13 repelling beads joined by 15 springs

Classical beads a to m move in a plane. Each of the springs ab, bc, bg, bi, cd, ce, ef, ej, fg, fm, gh, gi, ij, il, jk has the energy r²/2, and each of the 78 pairs of beads adds −ln r, r being their distance. Springs can cross. Enclose the lowest energy E₀.

Bounds are rounded outwards (lower ones down, upper ones up), the best c down, and energies in other dimensions up. Unless stated otherwise, gaps come from the printed bounds.

For any w > 0, −ln r ≥ m(w) − wr²/2 with m = (1 + ln w)/2, and equality at w = 1/r². Giving each pair a weight w leaves Σ m(w) plus a quadratic form in the positions, with the matrix Ω = L − L(w), where L is the springs' graph Laplacian and L(w) that of the weights. So Ω ⪰ 0 proves E₀ ≥ Σ m(w).

Equal weights. The degrees are 1, 4, 3, 1, 3, 3, 4, 1, 4, 3, 1, 1, 1, and det(λ − L) = λ(λ⁴ − 10λ³ + 29λ² − 26λ + 7)²(λ⁴ − 10λ³ + 32λ² − 38λ + 13). Its lowest nonzero root, 0.5167, must cover the eigenvalue 13w of L(w), so w = 0.03974 (rounded down) and E₀ ≥ −86.80.

Paths. There are 15, 27, 27, 9 pairs at graph distances D = 1, 2, 3, 4. Try w = c/D². By Cauchy–Schwarz a pair's r² is at most D times the sum of r² along a shortest path, so it loads each spring there by c/D, shared equally among such paths. The loads, divided by c, are
bc fg ij: 1 + 5/2 + 6/3 + 2/4 = 6
bg bi ce ef ej gi: 1 + 4/2 + 5/3 + 2/4 = 5.1667
ab gh il: 1 + 3/2 + 6/3 + 2/4 = 5
cd fm jk: 1 + 2/2 + 5/3 + 4/4 = 4.6667
Loads up to 1 keep Ω ⪰ 0, so c ≈ 0.1667. The unrounded c gives m ≈ −0.3959, −1.0890, −1.4945, −1.7822 and E₀ ≥ −91.74. Testing Ω directly allows c = 0.2498, for −75.96.

Free weights. E is convex in the Gram matrix of the beads, so its minimum in 12 dimensions is easy to find, and its unrounded distances give the best w, here rounded down.
pairs | D | r | w | m | r in 2D
ab gh il | 1 | 2.200 | 0.206 | −0.2899 | 2.26–2.31
bc fg ij | 1 | 2.531 | 0.156 | −0.4289 | 2.29–3.40
bg bi gi | 1 | 2.180 | 0.21 | −0.2803 | 1.43–2.78
cd fm jk | 1 | 2.132 | 0.22 | −0.2571 | 2.16–2.19
ce ef ej | 1 | 2.336 | 0.183 | −0.3491 | 1.02–2.60
ac fh jl | 2 | 3.851 | 0.0674 | −0.8486 | 3.55–5.70
ag ai bh bl gl hi | 2 | 3.964 | 0.0636 | −0.8776 | 2.39–4.72
bd gm ik | 2 | 4.421 | 0.0511 | −0.9870 | 4.15–5.59
be eg ei | 2 | 3.104 | 0.103 | −0.6365 | 2.38–3.07
bf bj cg ci fi gj | 2 | 3.874 | 0.0666 | −0.8545 | 2.98–4.36
cf cj fj | 2 | 3.945 | 0.0642 | −0.8729 | 3.04–4.98
de ek em | 2 | 4.173 | 0.0574 | −0.9289 | 3.21–4.53
ad hm kl | 3 | 5.000 | 0.04 | −1.1094 | 4.44–7.90
ae eh el | 3 | 5.195 | 0.037 | −1.1484 | 4.69–5.24
af aj ch cl fl hj | 3 | 5.874 | 0.0289 | −1.2720 | 4.67–6.58
ah al hl | 3 | 4.989 | 0.0401 | −1.1082 | 3.12–6.17
bk bm dg di gk im | 3 | 5.931 | 0.0284 | −1.2807 | 5.10–6.51
ck cm df dj fk jm | 3 | 5.730 | 0.0304 | −1.2467 | 4.65–7.06
ak am dh dl hk lm | 4 | 7.796 | 0.0164 | −1.5552 | 6.49–8.70
dk dm km | 4 | 7.173 | 0.0194 | −1.4712 | 5.58–9.07
Ω has the diagonal 0.352, 2.747, 1.993, 0.442, 1.859, 1.993, 2.747, 0.352, 2.747, 1.993, 0.442, 0.352, 0.442, and exact elimination finds only the positive pivots 0.352, 0.954, 1.48, 0.1, 0.630, 1.43, 1.59, 0.06, 0.569, 0.06, 0.002, 0.0007. So E₀ ≥ −74.67. Weights of 14 digits (0.01 s) give −74.61, and with the best of 150 descents in 2D,
−74.61 ≤ E₀ ≤ −70.65.

Relative to the spring energy, which the virial theorem fixes at 39, the gap is 41% with equal weights, 54% with paths, 14% with the best c and 10% with free weights. The relaxed optimum spans 3 dimensions (numerically), with Σx² = 48.3, 48.3, 46.3 along its principal axes. The trial has Σx² = 76.4, 65.0. Of the gap, from unrounded values, 10.7% is the quadratic form Ω, and the tangents lose 89.3%, led by the rows of ag (11.6%), ce (11.4%) and ah (9.7%). The best energies found in 1D (−42.11) and in 3D (−74.60) obey the same bound.